The one-dimensional soft-Coulomb model of [He–H–H]⁺

Three electrons on a continuous line repel by w(r) = 1/√(r² + 0.5625), in atomic units. Fixed nuclei of charges 2, 1 and 1 at x = −2.25, 0.25 and 2.25 attract each with v(x) = −2/√((x + 2.25)² + 0.5625) − 1/√((x − 0.25)² + 0.5625) − 1/√((x − 2.25)² + 0.5625). E is the lowest doublet. Nuclear repulsion is not included.

Bounds, including those on v and orbital energies, are rounded outwards (lower ones down, upper ones up). Gaps come from the printed numbers.

Cutting the line at ±9 with Neumann conditions can only lower E, and v ≥ −0.491 outside. With one, two or three electrons out there, their repulsion dropped and the rest bounded as below, the energy is at least −4.424 − 0.491 = −4.915, −2.581 − 2 × 0.491 = −3.563 or −3 × 0.491 = −1.473. So a lower bound for |x| < 9 holds on the whole line, up to −4.915.

At the nuclei, v(−2.25) = −8/3 − 1/√6.8125 − 1/√20.8125 = −3.269, v(0.25) = −2/√6.8125 − 4/3 − 1/√4.5625 = −2.568 and v(2.25) = −2/√20.8125 − 1/√4.5625 − 4/3 = −2.240. Inside the cuts, orbitals 1 to 4 have energies of at least −2.581, −2.128, −1.667, −1.250. Dropping w gives E ≥ −2 × 2.581 − 2.128 = −7.290.

A preliminary trial state gives E ≤ −5.66. Bazley's inequality w ≥ P[P(w + c)⁻¹P]⁻¹P − c holds for any projection P and shift c > 0. If P keeps the orbital products with energy under the cutoff −5.66 + 3c, all others stay at or above −5.66, and a finite matrix gives the bound. Projected singly, the pairs in the orbitals (1,1,2), even or odd under exchange, would trade means for harmonic means:
pair | number | ⟨w⟩ | 1/⟨1/(w + 0.02)⟩ − 0.02
(1,1) even | 1 | 0.897 | 0.758
(1,2) odd | 1.5 | 0.508 − 0.102 ≈ 0.406 | 0.351
(1,2) even | 0.5 | 0.508 + 0.102 ≈ 0.610 | 0.442
First order is about −7.290 + 0.897 + 1.5 × 0.406 + 0.5 × 0.610 ≈ −5.479. The cutoff −5.6 keeps 13 doublets and gives −5.715. The best trial state's main configurations in the first eight orbitals have these uncertified weights.
orbitals | energy | in that matrix's lowest state | in the best trial state
(1,1,2) | −2 × 2.581 − 2.128 = −7.290 | 0.7799 | 0.7527
(1,1,3) | −2 × 2.581 − 1.667 = −6.829 | 0.1855 | 0.1907
(1,1,4) | −2 × 2.581 − 1.250 = −6.412 | 0.0150 | 0.0179
(1,2,4) | −2.581 − 2.128 − 1.250 = −5.959 | 0.0088 | 0.0125
(2,2,3) | −2 × 2.128 − 1.667 = −5.923 | 0.0047 | 0.0063
(1,2,3) | −2.581 − 2.128 − 1.667 = −6.376 | 0.0060 | 0.0049
(2,3,3) | −2.128 − 2 × 1.667 = −5.462 | left out | 0.0031
all others | – | 0.0001 | 0.0119

Rayleigh–Ritz with walls at ±9 gives upper bounds, and gaps are relative to w's effect, 1.62.
c | cutoff | Neumann states | lower | upper | gap | time
0.02 | −5.6 | 13 | −5.715 | −5.641 | 4.6% | 80 ms
0.2 | −5.06 | 32 | −5.689 | −5.654 | 2.2% | 80 ms
0.5 | −4.16 | 83 | −5.675 | −5.662 | 0.80% | 90 ms
1 | −2.66 | 262 | −5.6693 | −5.6654 | 0.24% | 0.16 s
2 | 0.34 | 1027 | −5.66705 | −5.66628 | 0.048% | 1.1 s
So −5.66705 ≤ E ≤ −5.66628. Removing electrons in turn (the least spin is lowest, by Lieb–Mattis) leaves [He–H–H]²⁺ in [−4.42324, −4.42322], costing 1.24304 to 1.24383, then [He–H–H]³⁺ in [−2.58060, −2.58059], costing 1.84262 to 1.84265.

Moving the three nuclei gives:
spacings | nuclear repulsion | that plus E
1.5, 1 | w(1) + 2w(1.5) + 2w(2.5) = 2.7588 | [−3.9286, −3.9264]
2, 1.5 | w(1.5) + 2w(2) + 2w(3.5) = 2.0914 | [−4.0166, −4.0148]
2.5, 2 | w(2) + 2w(2.5) + 2w(4.5) = 1.672823 | [−3.99423, −3.99345]
3, 2.5 | w(2.5) + 2w(3) + 2w(5.5) = 1.3902 | [−3.9431, −3.9393]
4, 3.5 | w(3.5) + 2w(4) + 2w(7.5) = 1.0362 | [−3.8406, −3.8361]
So along this path the total has a local minimum between (1.5, 1) and (2.5, 2).